An expectation value from energy bounds for a linear rotor in an axial field

(a) A linear rotor has H = L² + V with V = 4 cos θ − cos²θ, in units of its rotational constant. E₀ is its lowest energy with L_z = 2. Enclose ⟨cos²θ⟩₀, the average in the eigenstate of energy E₀.
(b) As in (a), with V = 6 cos θ − cos²θ.

Bounds are rounded outwards (lower ones down, upper ones up). Gaps and percentages come from the rounded numbers as printed.

(a) Writing ψ = f(θ) sin²θ e^(2iϕ) turns H into −∇² + V on f, where ∇²f = f″ + 5f′ cot θ, with weight sin⁵θ, and V gains the constant 6. With c = cos θ ∈ [−1, 1] and the constant 6 included, V = −c² + 4c + 6.

If H + λO ≥ e, then E₀ + λ⟨O⟩₀ ≥ e. With an upper bound on E₀, each sign of λ bounds ⟨O⟩₀ from one side. Here O = c². Take f = 1 − 2c/3 + c²/3, so that f′ = (2/3 − 2c/3) sin θ. Averaging over the normalized measure, ⟨cⁿ⁺²⟩/⟨cⁿ⟩ = (n + 1)/(n + 7) and odd moments vanish, so ⟨c²⟩ = 1/7, ⟨c⁴⟩ = 1/21 and ⟨c⁶⟩ = 5/231. Then
  norm = ⟨c⁴/9 − 4c³/9 + 10c²/9 − 4c/3 + 1⟩ = 1/189 + 10/63 + 1 = 220/189
  kinetic = ⟨−4c⁴/9 + 8c³/9 − 8c/9 + 4/9⟩ = −4/189 + 4/9 = 80/189
  potential = ⟨−c⁶/9 + 8c⁵/9 − 20c⁴/9 + 28c³/9 + c²/3 − 4c + 6⟩ = −5/2079 − 20/189 + 1/21 + 6 = 196/33
and E₀ ≤ (80/189 + 196/33)/(220/189) = 3307/605 < 5.467. That decimal is used below.

For real W(θ), integrating ‖f′ + Wf‖² by parts gives H = A†A + U, with A = d/dθ + W and U = V + div W − W², where div W = W′ + 5W cot θ. As A†A ≥ 0, H ≥ inf U, and a number lies under U if the difference can be written with no negative term.

With λ = 4, V becomes 3c² + 4c + 6. For W = (−2c/5 − 29/50) sin θ,
  div W = −14c²/5 − 87c/25 + 2/5 and W² = −4c⁴/25 − 58c³/125 − 441c²/2500 + 58c/125 + 841/2500
  U = 4c⁴/25 + 58c³/125 + 941c²/2500 + 7c/125 + 15159/2500
  U − 303/50 = (c + 1/10)²[(c + 1)(4c/25 + 34/125) + 687/80000] + (1/128)(c − 71/250)² + 41/250000 ≥ 0
so H + 4O ≥ 303/50 = 6.06. Hence ⟨O⟩₀ ≥ (303/50 − 5.467)/4 = 593/4000 > 0.148.

With λ = −4, V becomes −5c² + 4c + 6. For W = (18c/25 − 19/25) sin θ,
  div W = 126c²/25 − 114c/25 − 18/25 and W² = −324c⁴/625 + 684c³/625 − 37c²/625 − 684c/625 + 361/625
  U = 324c⁴/625 − 684c³/625 + 62c²/625 + 334c/625 + 2939/625
  U − 229/50 = (c + 1/3)²(1 − c)(576/625 − 324c/625) + (2/25)(c + 1/2)² ≥ 0
so H − 4O ≥ 229/50 = 4.58. Hence ⟨O⟩₀ ≤ (229/50 − 5.467)/(−4) = 887/4000 < 0.222.

So 0.148 ≤ ⟨cos²θ⟩₀ ≤ 0.222, a gap of 40% of the observable's standard deviation (0.183). Numerically (uncertified) ⟨cos²θ⟩₀ ≈ 0.1692. On the same scale the lower bound misses it by 12%, and the upper by 29%.

(b) With c = cos θ ∈ [−1, 1] and the constant 6 included, V = −c² + 6c + 6.

Take f = 1 − c + c²/2, so that f′ = (1 − c) sin θ. Averaging over the normalized measure, ⟨cⁿ⁺²⟩/⟨cⁿ⟩ = (n + 1)/(n + 7) and odd moments vanish, so ⟨c²⟩ = 1/7, ⟨c⁴⟩ = 1/21 and ⟨c⁶⟩ = 5/231. Then
  norm = ⟨c⁴/4 − c³ + 2c² − 2c + 1⟩ = 1/84 + 2/7 + 1 = 109/84
  kinetic = ⟨−c⁴ + 2c³ − 2c + 1⟩ = −1/21 + 1 = 20/21
  potential = ⟨−c⁶/4 + 5c⁵/2 − 13c⁴/2 + 8c³ − c² − 6c + 6⟩ = −5/924 − 13/42 − 1/7 + 6 = 1707/308
and E₀ ≤ (20/21 + 1707/308)/(109/84) = 6001/1199 < 5.006. That decimal is used below.

With λ = 4, V becomes 3c² + 6c + 6. For W = −(2/3) sin θ,
  div W = −4c and W² = 4/9 − 4c²/9
  U = 31c²/9 + 2c + 50/9
  U − 21/4 = 31c²/9 + 2c + 11/36 = (31/9)(c + 9/31)² + 17/1116 ≥ 0
so H + 4O ≥ 21/4 = 5.25. Hence ⟨O⟩₀ ≥ (21/4 − 5.006)/4 = 61/1000 = 0.061.

With λ = −4, V becomes −5c² + 6c + 6. For W = (3c/5 − 11/10) sin θ,
  div W = 21c²/5 − 33c/5 − 3/5 and W² = −9c⁴/25 + 33c³/25 − 17c²/20 − 33c/25 + 121/100
  U = 9c⁴/25 − 33c³/25 + c²/20 + 18c/25 + 419/100
  U − 4 = (1 − c)[(c + 2/5)²(6949/6000 − 9c/25) + (539/6000)(c + 8/35)²] ≥ 0
so H − 4O ≥ 4. Hence ⟨O⟩₀ ≤ (4 − 5.006)/(−4) = 503/2000 < 0.252.

So 0.061 ≤ ⟨cos²θ⟩₀ ≤ 0.252, a gap of 97% of the observable's standard deviation (0.196). Numerically (uncertified) ⟨cos²θ⟩₀ ≈ 0.1922. On the same scale the lower bound misses it by 67%, and the upper by 31%.